Quantum Max Cut on a graph with 6 vertices and 6 edges, with weights

On 6 qubits, hᵢⱼ = (1 − SWAPᵢⱼ)/2 projects on a singlet. Bound the top eigenvalue λ of Σ w hᵢⱼ over the 6 edges:
w = 2 on 4–6
w = 1 on 1–2, 2–3, 2–5, 4–5, 5–6

Bounds are rounded outwards (lower ones down, upper ones up). Percentages come from the printed bounds, and the share of λ that the matching achieves is rounded down.

Any state's score bounds λ from below. A maximum cut, {1,3,5,6} | {2,4}, misses 5–6, and scores 6/2 as a product state. Singlets on the matching 1–2, 4–6 leave 1/4 on the other edges, and score 3 + 4/4 = 4.

From above, a star of d edges has Σh ≤ (d+1)/2, so the positive parts of 2⟨h⟩ − 1 form a fractional matching. Its dual, yᵢ + yⱼ ≥ w with y = 1 on {2,4,6} (0 elsewhere), gives λ ≤ (7 + 3)/2 = 5.

Squares of Hermitian operators are nonnegative, and expand by h² = h and {hᵢⱼ, hᵢₖ} = (hᵢⱼ + hᵢₖ − hⱼₖ)/2.
  (2 − (h₁₂ + h₂₃ + h₂₅))² = 4 − 2(h₁₂ + h₂₃ + h₂₅) − 0.5(h₁₃ + h₁₅ + h₃₅), weight 3
  (3 − 2(h₄₅ + h₄₆ + h₅₆))² = 9 − 6(h₄₅ + h₄₆ + h₅₆), weight 1
The weighted sum is ≥ 0, with constant 3×4 + 9 = 21. Dropping non-edges, each coefficient of −h should reach 6w:
  1–2, 2–3: 3×2 = 6
  2–5: 3×2 = 6
  4–5, 5–6: 6
  4–6: 6, short by 6
Since h ≤ 1, λ ≤ (21 + 6)/6 = 4.5.

An eigenstate of total spin 1 attains this, so λ = 4.5 exactly, and the stars are 11% off. At level k of a hierarchy, a semidefinite program finds the best sum of squares of degree-k polynomials in Paulis or swaps:
  Pauli level 1 (8 moments): λ ≤ 5.6876, 26% off
  swap level 1 (25 moments): λ ≤ 4.50001, <0.001% off

Total spin 3 scores 0. For each lower total spin S, the top eigenvalue, and its bound from swap level 1 with ⟨hS²⟩ = S(S+1)⟨h⟩ imposed:
  S = 2, irrep [5,1], dimension 6 − 1 = 5: 2.5; bound 2.501
  S = 1, irrep [4,2], dimension 15 − 6 = 9: 4.5; bound 4.501
  S = 0, irrep [3,3], dimension 20 − 15 = 5: 4; bound 4.001
Only S = 1 has a bound reaching λ.

By the printed squares alone, the matching achieves 4/4.5 ≥ 88.8% of λ.